Sums of squares for a spin-½ chain with XIX and XZ terms

Each site n ∈ ℤ has a spin ½, with Pauli matrices Xₙ, Yₙ, Zₙ, and

H = Σₙ [−XₙXₙ₊₂ − 0.5 XₙZₙ₊₁].

Bound the ground-state energy per site, e, by writing H as a constant plus squares.

Bounds are rounded outwards (lower ones down, upper ones up), but values after ≈ are rounded to the nearest. Gaps come from the printed numbers, unless stated otherwise.

Term by term, e ≥ −1.5. Anticommuting terms do better: (−X₁X₃ − 0.5X₂Z₃)² = 1.25, so e ≥ −√1.25 ≥ −1.119.

A square A†A has a nonnegative mean, and a Pauli string's lies in [−1, 1]. Write ≃ for equality once summed over translates.
A = 9 − 4X₂Z₃ − 8X₁X₃ has A†A = 161 − 72X₂Z₃ − 144X₁X₃ ≃ 161 − 72X₁Z₂ − 144X₁X₃.
The summand of H is then ≃ (1/144) A†A − 161/144, so e ≥ −161/144 ≈ −1.1181. That does no better than the anticommuting sets.

Matrix-product states of bond dimension χ give e ≤ −1.0611 (χ = 2) and −1.0615 (χ = 4 to 32). The best product state found has −1.05902, which puts the correlation energy at about 0.00248. Gaps to −1.0615 below are fractions of that.

A semidefinite program finds the best squares built from all strings, of limited length, in a window of sites, with leftover terms of H bounded by their size:

most factors | most sites spanned | window | strings | e ≥ | gap | time
1 | 1 | 4 | 13 | −1.5 | 177× | 0.01 s
1 | 1 | 12 | 37 | −1.5 | 177× | 0.02 s
2 | 2 | 4 | 40 | −1.113 | 21× | 0.02 s
2 | 2 | 10 | 112 | −1.080 | 746% | 0.07 s
2 | 3 | 6 | 100 | −1.075 | 544% | 0.06 s
3 | 3 | 4 | 112 | −1.113 | 21× | 0.04 s
3 | 3 | 6 | 208 | −1.074 | 504% | 0.2 s
2 | 3 | 10 | 184 | −1.0679 | 258% | 0.3 s
3 | 3 | 8 | 304 | −1.0654 | 157% | 0.6 s
3 | 3 | 12 | 496 | −1.0629 | 56% | 5 s
3 | 4 | 6 | 397 | −1.074 | 504% | 0.6 s
4 | 4 | 6 | 640 | −1.074 | 504% | 2 s

So −1.0629 ≤ e ≤ −1.0615. The lower bound comes from the row (3, 3, 12), by a separate certificate that is not printed. The row (2, 3, 10) falls from −1.0679 to −1.0687 when the squares may not use Xₙ anywhere, −1.0682 without XₙYₙ₊₁, −1.0682 without YₙZₙ₊₂, −1.0681 without ZₙXₙ₊₁, −1.0680 without Yₙ and −1.0680 without XₙZₙ₊₂. Dropping the identity or XₙXₙ₊₂ alone widens its unrounded gap by under 2%. Other strings, which it uses no more than these, were not tested.

uncertified mean | best row's optimum | trial state
XₙXₙ₊₂ | 0.936 | 0.940
XₙZₙ₊₁ | 0.253 | 0.242